# Turning a rounded numerical certificate into a proof: one B–C σ bond and one empty orbital of the molecule OC1BC1

The molecule C₂H₅BO (SMILES OC1BC1, with its heavy atoms numbered from the left). Bond lengths in Å: B–C4 1.54. We keep 2 electrons in 3 atom-centred combinations of RHF/cc-pVDZ orbitals, and freeze the other 28. They are 1 = sp(B→C4), 2 = sp(C4→B), 3 = p(B).

H = Σ h_pq E_pq + ½ Σ (pq|rs) (E_pq E_rs − δ_qr E_ps), where E_pq = a†_p↑ a_q↑ + a†_p↓ a_q↓. It is defined by these rounded integrals, in units of 10 millihartree, with h_pq = h_qp and (pq|rs) = (qp|rs) = (rs|pq). Any others are zero.
h11 = −68, h22 = −90, h33 = −60, h12 = −41, h13 = −3, h23 = 3
(11|11) = 63, (11|22) = 45, (11|33) = 48, (22|22) = 77, (22|33) = 33, (33|33) = 49
(12|12) = 1, (13|13) = 5
(11|12) = 2, (22|13) = −1

Proved bounds are rounded outwards, and the gaps between them come from the printed numbers. Means, estimates and other approximate numbers below are rounded one at a time, so a list of them can miss its exact total in the last digit, and one that shows as zero may just be small.

Let E be the lowest energy of 2 electrons with total spin 0. A numerical solver can find a sum of squares that nearly equals H − L, but its output is inexact, so it proves nothing as it stands. The aim is to repair it while giving up as little of L as possible. We keep very few digits here, so that the cost of each step shows.

## A trial state

H is small enough to diagonalize numerically, so we use the ground state and its energy to choose a short trial state, allowing up to nine configurations and 30 determinants in all. For an upper bound, mix these configurations, where |↑↓0⟩ means a†_1↑ a†_2↓ acting on the vacuum, and so on:
φ1 = |↑↓0⟩ − |↓↑0⟩
φ2 = |020⟩
φ3 = |200⟩
φ4 = |002⟩
The determinant |↑↓0⟩ has the energy −68 − 90 + 45 = −113. By the Slater–Condon rules, the lower triangle of ⟨φi|H + 113|φj⟩ is
φ1: 2
φ2: −82, 10
φ3: −78, 1, 40
φ4: 0, 0, 5, 42
Take ψ = 97 φ1 + 100 φ2 + 69 φ3 − 3 φ4. Then ⟨ψ|H + 113|ψ⟩ = −2313542 and ⟨ψ|ψ⟩ = 33588, so E ≤ −113 − 2313542/33588 ≤ −181.88.

## The solver's answer

Let e_pqrs = E_pq E_rs − δ_qr E_ps, n_p = E_pp and T_pq = E_pq + E_qp, with numbers in place of subscripts, as in e1123, let N count the electrons, and let S² be the square of their total spin. P_pp = a_p↓ a_p↑ and P_pq = a_q↓ a_p↑ + a_p↓ a_q↑ remove singlet pairs. R_pq = (√2 a_q↑ a_p↑, a_q↓ a_p↑ + a_q↑ a_p↓, √2 a_q↓ a_p↓) removes a triplet pair. Products of vectors are summed over their components. We give the solver a small penalty, refined over three runs, that favours using fewer operators. Here we let the solver use only the P and R and their adjoints. The solver says that H − L ≈ Σ G_XY X†Y + Z, with L = −181.89, where
Z = (N − 2)(−36.3 + 2.4 n1 − 14.1 n2 + 29.7 n3 − 9.6 T12 + 3.4 T13 − 2.3 T23) + 8.1 S²
vanishes on the states in question. G should be positive semidefinite, which would make the first part a sum of squares. It has these blocks, shown by their lower triangles.

Block 1:
P11: 55.7
P22: −26.9, 64.2
P33: 4.3, −1.3, 1.7
P12: −5.8, −23.6, −0.8, 14.2
P13: −3.4, 0, −3.4, 1.2, 16.5
P23: 0.4, 3, 2.3, −1.8, 4.8, 14.8

Block 2:
R12: 25.8
R13: 1.1, 3.4
R23: 2.2, 4.8, 6.7

Block 3:
P11†: 14.6
P22†: 27.9, 53.1
P33†: 0.7, 1.3, 0
P12†: 17.4, 33.2, 0.8, 20.7
P23†: −0.4, −0.7, 0, −0.4, 0

## What is wrong with it

First, the identity isn't exact. To find the error ε = H − L − Z − Σ G X†Y, put everything in normal order, using
P_pr†P_qs = e_pqrs + e_psrq, halved for each P with two equal indices
R_pr†R_qs = e_pqrs − e_psrq
The adjoints of P and R give the same two-electron terms, along with one-electron terms and constants from their commutators. An operator and its adjoint have the same mean in a real state, so we count them together. For example, here are a few coefficients in H, less those in Z and in each block that has them:
e1111: 31.5 + 3.675 − 27.85 − 7.3 = 0.025
e1122: 45 + 15.75 − 14.2 − 25.8 − 20.7 = 0.05
e1133: 48 − 28.05 − 16.5 − 3.4 = 0.05
e2222: 38.5 + 20.175 − 32.1 − 26.55 = 0.025
e2233: 33 − 11.55 − 14.8 − 6.7 = −0.05
Altogether,
ε = 0.19 − 0.075 E11 − 0.075 E22 − 0.075 E33 + 0.025 e1111 + 0.05 e1122 + 0.05 e1133 − 0.2 e1231 + 0.025 e2222 − 0.05 e2233 + 0.025 e3333

Second, an optimal G has eigenvalues at zero, and rounding pushes some of them below it. The blocks' lowest eigenvalues, rounded down and checked exactly, are −0.068, −0.032 and −0.078.

## The crudest repair

The mean of each E is at most 2 in size, and that of each e at most 4. Adding up the sizes of the coefficients gives ε ≥ 0.19 − 2·0.225 − 4·0.425 = −1.96. A block whose lowest eigenvalue is −η is at least −η Σ X†X, and each X†X is at most its largest eigenvalue:
block 1: Σ X†X ≤ 1 + 1 + 1 + 2 + 2 + 2 = 9
block 2: Σ X†X ≤ 6 + 6 + 6 = 18
block 3: Σ X†X ≤ 1 + 1 + 1 + 2 + 2 = 7
So E ≥ −181.89 − 1.96 − 9·0.068 − 18·0.032 − 7·0.078 = −185.584.

## Using the number of pairs

That allows every term of ε to be as bad as the limits of 2 and 4 permit, all at once, although its mean in ψ is only about 0.09. A better way is to treat ε like a Hamiltonian. For a fixed number of particles it is a constant plus a sum over pairs, with its one-particle part shared among each particle's partners. So it is at least that constant, plus the number of singlet pairs times the lowest singlet eigenvalue of that two-particle matrix, and the same for triplets. Here the electrons form 1 singlet and 0 triplet pairs, and the 4 holes 3 and 3. With the eigenvalues rounded down,
by electrons, ε ≥ 0.19 − 0.2 = −0.01
by holes, ε ≥ 0.09 − 3·0.134 − 3·0.067 = −0.513

The same method applies to the sum of the terms −η Σ X†X, whose mean in ψ is about −0.37. By electrons, it is at least −0.546 + 0.098 = −0.448. By holes, it is at least −1.188 − 3·0.028 + 3·0.2 = −0.672. So E ≥ −181.89 − 0.01 − 0.448 = −182.348.

## Letting the pair blocks absorb the errors

An error only matters in the directions where G is nearly zero. Elsewhere G can absorb it for nothing. The blocks of P and R are themselves a two-particle matrix for electrons, and those of their adjoints are one for holes. So add ε, and the terms −η Σ X†X of all the other blocks, to one of these before taking its lowest eigenvalues.
With blocks 1 and 2, by electrons, the sum is at least −0.356 + 0.08 = −0.276.
With block 3, by holes, the sum is at least −1.098 − 3·0.035 + 3·0.133 = −0.804.
So E ≥ −181.89 − 0.276 = −182.166.
We try the remaining repairs only by electrons.

## Raising only the cheap diagonal entries

Adding η to every diagonal entry of a block costs η times the mean of Σ X†X. It may be cheaper to raise only the entries that its negative directions need, and among those to prefer an X†X with a small mean in ψ.
In block 3 the means are about 0.30, 0.14, 1.00, 1.12 and 0.84. Adding 0.08 for P11†, 0.05 for P22†, 0.07 for P33†, 0.08 for P12† and 0.09 for P23† makes it positive.
With these in place of the terms in η, the sum by electrons is at least −0.35 + 0.085 = −0.265. So E ≥ −181.89 − 0.265 = −182.155.

## Writing out the squares instead

Another way to make a block positive is to write it as explicit squares. Complete the square on its largest diagonal entry, round the coefficients, and repeat until only rounding errors are left. Squares are positive however they are rounded, and what is left of the block joins ε.
block 3: 53.1|P22† + 0.53 P11† + 0.02 P33† + 0.63 P12† − 0.01 P23†|²
With no terms in η, the sum by electrons is then at least −0.90843 − 0.27 = −1.17843. So E ≥ −181.89 − 1.17843 = −183.06843.

## What each repair costs

| repair | loss from L, in millihartree |
| --- | --- |
| adding up the sizes | 36.9 |
| counting pairs | 4.58 |
| absorbing the errors | 2.76 |
| raising only the cheap entries | 2.65 |
| writing out the squares | 11.8 |

## Result

So, rounding outwards, −182.16 ≤ E ≤ −181.88 is proved for this Hamiltonian. The window is 0.28 wide (about 2.8 millihartree). Diagonalizing in floating point gives E ≈ −181.89, which isn't part of the proof.

# The same method for one Ni–C σ bond and one lone pair of Ni(CH₃)F₂⁻ with its Ni–C bond stretched to 2.55 Å

Ni(CH₃)F₂⁻, trigonal planar at the metal, with its Ni–C bond stretched from 1.97 to 2.55 Å. We keep 4 electrons in 3 localized RHF/def2-SVP orbitals, and freeze the other 52. Filled in the mean field: 1 = p(F7), 2 = σ(Ni–C). Empty: 3 = σ*(Ni–C).

H = Σ h_pq E_pq + ½ Σ (pq|rs) (E_pq E_rs − δ_qr E_ps), where E_pq = a†_p↑ a_q↑ + a†_p↓ a_q↓. It is defined by these rounded integrals, in units of 10 millihartree, with h_pq = h_qp and (pq|rs) = (qp|rs) = (rs|pq). Any others are zero.
h11 = −156, h22 = −102, h33 = −65, h12 = −1, h13 = 5, h23 = 3
(11|11) = 82, (11|22) = 17, (11|33) = 26, (22|22) = 49, (22|33) = 29, (33|33) = 28
(13|13) = 2, (23|23) = 6
(11|12) = −1, (11|13) = −7, (11|23) = 3, (22|13) = 1, (22|23) = −8

Let E be the lowest energy of 4 electrons with total spin 0.

## A trial state

H is small enough to diagonalize numerically, so we use the ground state and its energy to choose a short trial state, allowing up to nine configurations and 30 determinants in all. For an upper bound, mix these configurations, where |220⟩ means a†_1↑ a†_1↓ a†_2↑ a†_2↓ acting on the vacuum, and so on:
φ1 = |220⟩
φ2 = |202⟩
The determinant |220⟩ has the energy −2·156 − 2·102 + 82 + 49 + 4·17 = −317. By the Slater–Condon rules, the lower triangle of ⟨φi|H + 317|φj⟩ is
φ1: 0
φ2: 6, 85
Take ψ = 50 φ1 − 4 φ2. Then ⟨ψ|H + 317|ψ⟩ = −1040 and ⟨ψ|ψ⟩ = 2516, so E ≤ −317 − 1040/2516 ≤ −317.41.

## The solver's answer

Here we let the solver use only the P and R and their adjoints. The solver says that H − L ≈ Σ G_XY X†Y + Z, with L = −317.45, where
Z = (N − 4)(26.5 − 3 n1 + 19.6 n2 − 23.1 n3 − 2 T12 + 0.8 T13 + T23) + 0.7 S²
vanishes on the states in question. G should be positive semidefinite, which would make the first part a sum of squares. It has these blocks, shown by their lower triangles.

Block 1:
P11: 0
P22: 0.1, 0.3
P33: 0.9, 5.1, 75
P12: 0, 0, −0.1, 0
P13: 0, −0.1, −0.8, 0, 0

Block 2:
P11†: 89.1
P22†: −0.1, 10.4
P33†: 1.1, 0.9, 0.1
P12†: 1, 2, 0.1, 0.7
P13†: −7.8, 0.1, 0, 1, 27.5
P23†: 0, −9, −1, 0.1, 1, 19.7

Block 3:
R12†: 0
R13†: 1, 24.9
R23†: −0.1, 1, 13.1

## What is wrong with it

First, the identity isn't exact.
For example, here are a few coefficients in H, less those in Z and in each block that has them:
e1133: 26 + 26.45 − 27.5 − 24.9 = 0.05
e1331: 2 + 0.7 − 27.5 + 24.9 = 0.1
e2222: 24.5 − 19.075 − 0.15 − 5.2 = 0.075
e2332: 6 + 0.7 − 19.7 + 13.1 = 0.1
e3333: 14 + 23.625 − 37.5 − 0.05 = 0.075
Altogether,
ε = 0.05 − 0.025 E11 − 0.125 E22 − 0.025 E33 − 0.025 e1111 + 0.05 e1122 + 0.05 e1133 + 0.1 e1331 + 0.075 e2222 + 0.05 e2233 + 0.1 e2332 + 0.075 e3333

Second, an optimal G has eigenvalues at zero, and rounding pushes some of them below it. The blocks' lowest eigenvalues, rounded down and checked exactly, are −0.095, −0.054 and −0.042.

## The crudest repair

Adding up the sizes of the coefficients gives ε ≥ 0.05 − 2·0.175 − 4·0.525 = −2.4. A block whose lowest eigenvalue is −η is at least −η Σ X†X, and each X†X is at most its largest eigenvalue:
block 1: Σ X†X ≤ 1 + 1 + 1 + 2 + 2 = 7
block 2: Σ X†X ≤ 1 + 1 + 1 + 2 + 2 + 2 = 9
block 3: Σ X†X ≤ 6 + 6 + 6 = 18
So E ≥ −317.45 − 2.4 − 7·0.095 − 9·0.054 − 18·0.042 = −321.757.

## Using the number of pairs

That allows every term of ε to be as bad as the limits of 2 and 4 permit, all at once, although its mean in ψ is only about 0.05. A better way is to treat ε like a Hamiltonian. Here the electrons form 3 singlet and 3 triplet pairs, and the 2 holes 1 and 0. With the eigenvalues rounded down,
by electrons, ε ≥ 0.05 − 3·0.067 − 3·0.1 = −0.451
by holes, ε ≥ 0.15 − 0.1 = 0.05

The same method applies to the sum of the terms −η Σ X†X, whose mean in ψ is about −0.43. By electrons, it is at least −1.242 − 3·0.022 + 3·0.192 = −0.732. By holes, it is at least −0.665 + 0.177 = −0.488. So E ≥ −317.45 + 0.05 − 0.488 = −317.888.

## Letting the pair blocks absorb the errors

The blocks of P and R are themselves a two-particle matrix for electrons, and those of their adjoints are one for holes. So add ε, and the terms −η Σ X†X of all the other blocks, to one of these before taking its lowest eigenvalues.
With block 1, by electrons, the sum is at least −1.192 + 3·0.122 + 3·0.092 = −0.55.
With blocks 2 and 3, by holes, the sum is at least −0.515 + 0.111 = −0.404.
So E ≥ −317.45 − 0.404 = −317.854.
We try the remaining repairs only by holes.

## Raising only the cheap diagonal entries

In block 1 the means are about 1.00, 0.99, 0.01, 1.99 and 0.01. Adding 0.06 for P11, 0.12 for P22, 0.01 for P12 and 0.16 for P13 makes it positive.
With these in place of the terms in η, the sum by holes is at least −0.37 + 0.131 = −0.239. So E ≥ −317.45 − 0.239 = −317.689.

## Writing out the squares instead

block 1: 75|P33 + 0.01 P11 + 0.07 P22 − 0.01 P13|²
With no terms in η, the sum by holes is then at least 0.06 − 0.193 = −0.133. So E ≥ −317.45 − 0.133 = −317.583.

## What each repair costs

| repair | loss from L, in millihartree |
| --- | --- |
| adding up the sizes | 43.1 |
| counting pairs | 4.38 |
| absorbing the errors | 4.04 |
| raising only the cheap entries | 2.39 |
| writing out the squares | 1.33 |

## Result

So, rounding outwards, −317.59 ≤ E ≤ −317.41 is proved for this Hamiltonian. The window is 0.18 wide (about 1.8 millihartree). Diagonalizing in floating point gives E ≈ −317.45, which isn't part of the proof.

# The same method for one C–H σ bond and one lone pair of trans-dichloroethylene

trans-dichloroethylene (C₂H₂Cl₂, SMILES Cl/C=C/Cl, with its heavy atoms numbered from the left). Bond lengths in Å: C2–H5 1.08. We keep 4 electrons in 3 localized RHF/6-31G orbitals, and freeze the other 44. Filled in the mean field: 1 = σ(C2–H5), 2 = p(Cl1). Empty: 3 = σ*(C2–H5).

H = Σ h_pq E_pq + ½ Σ (pq|rs) (E_pq E_rs − δ_qr E_ps), where E_pq = a†_p↑ a_q↑ + a†_p↓ a_q↓. It is defined by these rounded integrals, in units of 10 millihartree, with h_pq = h_qp and (pq|rs) = (qp|rs) = (rs|pq). Any others are zero.
h11 = −195, h22 = −150, h33 = −101, h12 = −4, h13 = −7, h23 = −1
(11|11) = 70, (11|22) = 24, (11|33) = 65, (22|22) = 53, (22|33) = 24, (33|33) = 65
(13|13) = 16
(11|12) = −1, (11|13) = 1, (11|23) = 2, (22|12) = 1, (22|13) = 3, (22|23) = −2, (33|12) = −1, (33|13) = −2, (33|23) = 2
(12|13) = 1, (13|23) = −1

Let E be the lowest energy of 4 electrons with total spin 0.

## A trial state

H is small enough to diagonalize numerically, so we use the ground state and its energy to choose a short trial state, allowing up to nine configurations and 30 determinants in all. For an upper bound, mix these configurations, where |220⟩ means a†_1↑ a†_1↓ a†_2↑ a†_2↓ acting on the vacuum, and so on:
φ1 = |220⟩
φ2 = |022⟩
The determinant |220⟩ has the energy −2·195 − 2·150 + 70 + 53 + 4·24 = −471. By the Slater–Condon rules, the lower triangle of ⟨φi|H + 471|φj⟩ is
φ1: 0
φ2: 16, 183
Take ψ = 50 φ1 − 4 φ2. Then ⟨ψ|H + 471|ψ⟩ = −3472 and ⟨ψ|ψ⟩ = 2516, so E ≤ −471 − 3472/2516 ≤ −472.37.

## The solver's answer

Here we let the solver use only the P and R and their adjoints. The solver says that H − L ≈ Σ G_XY X†Y + Z, with L = −472.41, where
Z = (N − 4)(−53.2 − 8.6 n1 + 30 n2 − 8.7 n3 + 1.1 T12 + 3 T13 − 0.9 T23) + 5 S²
vanishes on the states in question. G should be positive semidefinite, which would make the first part a sum of squares. It has these blocks, shown by their lower triangles.

Block 1:
P11: 0.7
P33: 7.8, 89.2
P12: −0.1, −0.7, 0
P13: −0.2, −4.8, 0, 50.1
P23: 0.2, 2.8, 0, −3.7, 0.3

Block 2:
R13: 8.8
R23: −0.8, 0.1

Block 3:
P11†: 94.1
P22†: 0, 0.5
P33†: 8.2, 0, 0.7
P12†: −2, −0.1, −0.3, 5.1
P13†: −1.8, 0, −0.2, 1.9, 2.9
P23†: 0.8, −1.1, 0.1, 0, 2.1, 4.8

Block 4:
R12†: 0
R13†: 0.9, 23.1
R23†: 0, 0.2, 0

## What is wrong with it

First, the identity isn't exact.
For example, here are a few coefficients in H, less those in Z and in each block that has them:
e1111: 35 + 12.35 − 0.35 − 47.05 = −0.05
e1123: 4 + 1.8 − 3.8 − 1.8 = 0.2
e1133: 65 + 19.8 − 50.1 − 8.8 − 2.9 − 23.1 = −0.1
e1233: −2 − 2.2 + 7.4 + 1.6 − 4.2 − 0.4 = 0.2
e1331: 16 + 5 − 50.1 + 8.8 − 2.9 + 23.1 = −0.1
Altogether,
ε = 0.11 + 0.05 E11 − 0.2 E12 − 0.15 E22 − 0.2 E23 + 0.05 E33 − 0.05 e1111 + 0.2 e1123 − 0.1 e1133 − 0.1 e1221 + 0.2 e1233 − 0.1 e1331

Second, an optimal G has eigenvalues at zero, and rounding pushes some of them below it. The blocks' lowest eigenvalues, rounded down and checked exactly, are −0.053, 0.027, −0.02 and −0.037.

## The crudest repair

Adding up the sizes of the coefficients gives ε ≥ 0.11 − 2·0.65 − 4·0.75 = −4.19. A block whose lowest eigenvalue is −η is at least −η Σ X†X, and each X†X is at most its largest eigenvalue:
block 1: Σ X†X ≤ 1 + 1 + 2 + 2 + 2 = 8
block 3: Σ X†X ≤ 1 + 1 + 1 + 2 + 2 + 2 = 9
block 4: Σ X†X ≤ 6 + 6 + 6 = 18
So E ≥ −472.41 − 4.19 − 8·0.053 − 9·0.02 − 18·0.037 = −477.87.

## Using the number of pairs

That allows every term of ε to be as bad as the limits of 2 and 4 permit, all at once, although its mean in ψ is only about 0.01. A better way is to treat ε like a Hamiltonian. Here the electrons form 3 singlet and 3 triplet pairs, and the 2 holes 1 and 0. With the eigenvalues rounded down,
by electrons, ε ≥ 0.11 − 3·0.249 − 3·0.084 = −0.889
by holes, ε ≥ −0.09 − 0.197 = −0.287

The same method applies to the sum of the terms −η Σ X†X, whose mean in ψ is about −0.18. By electrons, it is at least −0.846 + 3·0.042 + 3·0.114 = −0.378. By holes, it is at least −0.424 + 0.119 = −0.305. So E ≥ −472.41 − 0.287 − 0.305 = −473.002.

## Letting the pair blocks absorb the errors

The blocks of P and R are themselves a two-particle matrix for electrons, and those of their adjoints are one for holes. So add ε, and the terms −η Σ X†X of all the other blocks, to one of these before taking its lowest eigenvalues.
With blocks 1 and 2, by electrons, the sum is at least −0.736 − 3·0.069 + 3·0.146 = −0.505.
With blocks 3 and 4, by holes, the sum is at least −0.514 + 0.2 = −0.314.
So E ≥ −472.41 − 0.314 = −472.724.
We try the remaining repairs only by holes.

## Raising only the cheap diagonal entries

In block 1 the means are about 0.99, 0.01, 1.99, 0.00 and 0.01. Adding 0.05 for P11, 0.04 for P12 and 0.06 for P23 makes it positive.
With these in place of the terms in η, the sum by holes is at least −0.34 + 0.156 = −0.184. So E ≥ −472.41 − 0.184 = −472.594.

## Writing out the squares instead

block 1: 89.2|P33 + 0.09 P11 − 0.01 P12 − 0.05 P13 + 0.03 P23|² + 49.9|P13 − 0.07 P23|²
With no terms in η, the sum by holes is then at least −0.22594 − 0.014 = −0.23994. So E ≥ −472.41 − 0.23994 = −472.64994.

## What each repair costs

| repair | loss from L, in millihartree |
| --- | --- |
| adding up the sizes | 54.6 |
| counting pairs | 5.92 |
| absorbing the errors | 3.14 |
| raising only the cheap entries | 1.84 |
| writing out the squares | 2.40 |

## Result

So, rounding outwards, −472.60 ≤ E ≤ −472.37 is proved for this Hamiltonian. The window is 0.23 wide (about 2.3 millihartree). Diagonalizing in floating point gives E ≈ −472.41, which isn't part of the proof.

# The same method for the π electrons of thioformamide with its N–C bond stretched to 1.85 Å

Thioformamide (CH₃NS, SMILES NC=S), with its N–C bond stretched from 1.34 to 1.85 Å. Bond lengths in Å: C–S 1.63. We keep 4 electrons in 3 localized RHF/6-31G* orbitals, and freeze the other 28. Filled in the mean field: 1 = π(C–S), 2 = p(N). Empty: 3 = π*(C–S).

H = Σ h_pq E_pq + ½ Σ (pq|rs) (E_pq E_rs − δ_qr E_ps), where E_pq = a†_p↑ a_q↑ + a†_p↓ a_q↓. It is defined by these rounded integrals, in millihartree, with h_pq = h_qp and (pq|rs) = (qp|rs) = (rs|pq). Any others are zero.
h11 = −1230, h22 = −1413, h33 = −1059, h12 = −38, h13 = −79, h23 = 32
(11|11) = 409, (11|22) = 203, (11|33) = 392, (22|22) = 614, (22|33) = 254, (33|33) = 452
(12|12) = 4, (13|13) = 113, (23|23) = 24
(11|12) = −1, (11|13) = −10, (11|23) = 33, (22|12) = 2, (22|13) = 46, (22|23) = −79, (33|12) = 12, (33|13) = 69, (33|23) = 34
(12|13) = 19, (12|23) = 3, (13|23) = 4

Let E be the lowest energy of 4 electrons with total spin 0.

## A trial state

H is small enough to diagonalize numerically, so we use the ground state and its energy to choose a short trial state, allowing up to nine configurations and 30 determinants in all. For an upper bound, mix these configurations, where |↑2↓⟩ means a†_1↑ a†_2↑ a†_2↓ a†_3↓ acting on the vacuum, and so on:
φ1 = |220⟩
φ2 = |022⟩
φ3 = |↑2↓⟩ − |↓2↑⟩
φ4 = |202⟩
The determinant |220⟩ has the energy −2·1230 − 2·1413 + 409 + 614 + 4·203 − 2·4 = −3459. By the Slater–Condon rules, the lower triangle of ⟨φi|H + 3459|φj⟩ is
φ1: 0
φ2: 113, 549
φ3: 0, 158, 698
φ4: 24, 4, −6, 1084
Take ψ = 50 φ1 − 10 φ2 + 2 φ3 − φ4. Then ⟨ψ|H + 3459|ψ⟩ = −62840 and ⟨ψ|ψ⟩ = 2609, so E ≤ −3459 − 62840/2609 ≤ −3483.0.

## The solver's answer

S_pq = ½ a_p† σ a_q, with σ the Pauli matrices, is a spin vector. Here we let the solver use only one-electron operators and the adjoints of the P and R. The solver says that H − L ≈ Σ G_XY X†Y + Z, with L = −3483.2, where
Z = (N − 4)(−723 + 228 n1 + 45 n2 + 256 n3 + 20 T12 + 25 T13 + 25 T23) + 19 S²
vanishes on the states in question. G should be positive semidefinite, which would make the first part a sum of squares. It has these blocks, shown by their lower triangles.

Block 1:
P11†: 1
P22†: 27, 553
P33†: 1, 18, 1
P12†: −1, −17, −1, 1
P13†: 0, 2, 0, 0, 0
P23†: −5, −98, −3, 3, 0, 18

Block 2:
n1: 0
E12: 0, 0
E13: −8, −4, 155
E21: −4, −3, 77, 52
n2: 0, 0, 1, 0, 0
E23: 1, 0, 1, −7, −1, 51
E31: −2, −1, 32, 16, 0, 0, 7
E32: 0, 0, −1, 0, 0, 1, 0, 0
n3: 0, 0, 6, 3, 0, 1, 1, 0, 0

Block 3:
S11: 14
S12: 2, 1
S13: 42, 7, 172
S21: 20, 11, 72, 121
S22: 0, 0, 4, 1, 1
S23: −12, −2, 31, −36, 7, 111
S31: −8, −1, −32, −15, −1, −6, 6
S32: 0, 0, −1, 1, 0, −2, 0, 0
S33: −14, −2, −61, −20, −2, −15, 11, 0, 22

## What is wrong with it

First, the identity isn't exact. To find the error ε = H − L − Z − Σ G X†Y, put everything in normal order, using
P_pr†P_qs = e_pqrs + e_psrq, halved for each P with two equal indices
E_qp†E_rs = e_pqrs + δ_qr E_ps
S_qp†S_rs = ¾ δ_qr E_ps − ¼ e_pqrs − ½ e_psrq
For example, here are a few coefficients in H, less those in Z and in each block that has them:
e1112: −2 − 40 + 2 + 8 + 33 = 1
e2223: −158 − 50 + 196 + 2 + 10.5 = 0.5
e2233: 254 − 291.5 − 18 + 54.5 = −1
e2332: 24 + 19 − 18 − 51 + 25.75 = −0.25
e2333: 68 − 50 + 6 − 2 − 22.5 = −0.5
Altogether,
ε = −1.8 + 3.5 E12 + 0.5 E13 + 1.25 E22 + E23 + 2 E33 + 0.75 e1111 + e1112 + e1113 − 0.5 e1122 − 0.5 e1133 − 0.5 e1212 + 2.5 e1213 + 0.5 e1221 − 0.5 e1222 − e1223 − 2 e1231 + 0.5 e1232 − 2 e1233 − 0.5 e1322 + 1.5 e1323 + 0.5 e1331 − 0.5 e1332 − e1333 + 0.5 e2222 + 0.5 e2223 − e2233 + e2323 − 0.25 e2332 − 0.5 e2333 + 0.25 e3333

Second, an optimal G has eigenvalues at zero, and rounding pushes some of them below it. The blocks' lowest eigenvalues, rounded down and checked exactly, are −0.41, −0.8 and −1.07.

## The crudest repair

Adding up the sizes of the coefficients gives ε ≥ −1.8 − 2·8.25 − 4·21.25 = −103.3. A block whose lowest eigenvalue is −η is at least −η Σ X†X, and each X†X is at most its largest eigenvalue:
block 1: Σ X†X ≤ 1 + 1 + 1 + 2 + 2 + 2 = 9
block 2: Σ X†X ≤ 4 + 2 + 2 + 2 + 4 + 2 + 2 + 2 + 4 = 24
block 3: Σ X†X ≤ 0.75 + 1.5 + 1.5 + 1.5 + 0.75 + 1.5 + 1.5 + 1.5 + 0.75 = 11.25
So E ≥ −3483.2 − 103.3 − 9·0.41 − 24·0.8 − 11.25·1.07 = −3621.4275.

## Using the number of pairs

That allows every term of ε to be as bad as the limits of 2 and 4 permit, all at once, although its mean in ψ is only about 0.4. A better way is to treat ε like a Hamiltonian. Here the electrons form 3 singlet and 3 triplet pairs, and the 2 holes 1 and 0. With the eigenvalues rounded down,
by electrons, ε ≥ −1.8 − 3·2.84 − 3·1.65 = −15.27
by holes, ε ≥ −1.8 − 2.9 = −4.7

The same method applies to the sum of the terms −η Σ X†X, whose mean in ψ is about −13.2. By electrons, it is at least −3.69 − 3·3.2 − 3·0.25 = −14.04. By holes, it is at least −9.6 − 4.03 = −13.63. So E ≥ −3483.2 − 4.7 − 13.63 = −3501.53.

## Letting the pair blocks absorb the errors

The blocks of P and R are themselves a two-particle matrix for electrons, and those of their adjoints are one for holes. So add ε, and the terms −η Σ X†X of all the other blocks, to one of these before taking its lowest eigenvalues.
With block 1, by holes, the sum is at least −11.4 − 4.82 = −16.22.
So E ≥ −3483.2 − 16.22 = −3499.42.

## Raising only the cheap diagonal entries

In block 2 the means are about 3.84, 0.08, 0.08, 0.00, 4.00, 0.00, 1.92, 1.92 and 0.16. Adding 0.7 for n1, 1.7 for E12, 0.3 for n2, 0.5 for E31, 0.3 for E32 and 1.1 for n3 makes it positive.
In block 3 the means are about 0.00, 0.06, 0.06, 0.00, 0.00, 0.00, 1.44, 1.44 and 0.00. Adding 1.9 for S11, 1.4 for S12, 0.6 for S31, 0.4 for S32 and 2 for S33 makes it positive.
With these in place of the terms in η, the sum by holes is at least −10.2 − 2.27 = −12.47. So E ≥ −3483.2 − 12.47 = −3495.67.

## Writing out the squares instead

block 2: 155|E13 − 0.05 n1 − 0.03 E12 + 0.5 E21 + 0.01 n2 + 0.01 E23 + 0.21 E31 − 0.01 E32 + 0.04 n3|² + 51|E23 + 0.02 n1 − 0.15 E21 − 0.02 n2 − 0.01 E31 + 0.02 E32 + 0.02 n3|² + 12.1|E21 − 0.06 E12 − 0.08 n2 − 0.03 E31 + 0.08 E32|²
block 3: 172|S13 + 0.24 S11 + 0.04 S12 + 0.42 S21 + 0.02 S22 + 0.18 S23 − 0.19 S31 − 0.01 S32 − 0.35 S33|² + 105|S23 − 0.18 S11 − 0.03 S12 − 0.46 S21 + 0.06 S22 − 0.02 S32 − 0.04 S33|² + 68.4|S21 − 0.09 S11 + 0.1 S12 + 0.04 S22 − 0.02 S31 + 0.01 S32 + 0.05 S33|²
With no terms in η, the sum by holes is then at least −2.19136 − 3.2 = −5.39136. So E ≥ −3483.2 − 5.39136 = −3488.59136.

## What each repair costs

| repair | loss from L, in millihartree |
| --- | --- |
| adding up the sizes | 138 |
| counting pairs | 18.3 |
| absorbing the errors | 16.2 |
| raising only the cheap entries | 12.5 |
| writing out the squares | 5.39 |

## Result

So, rounding outwards, −3488.6 ≤ E ≤ −3483.0 is proved for this Hamiltonian. The window is 5.6 millihartree wide. Diagonalizing in floating point gives E ≈ −3483.2, which isn't part of the proof.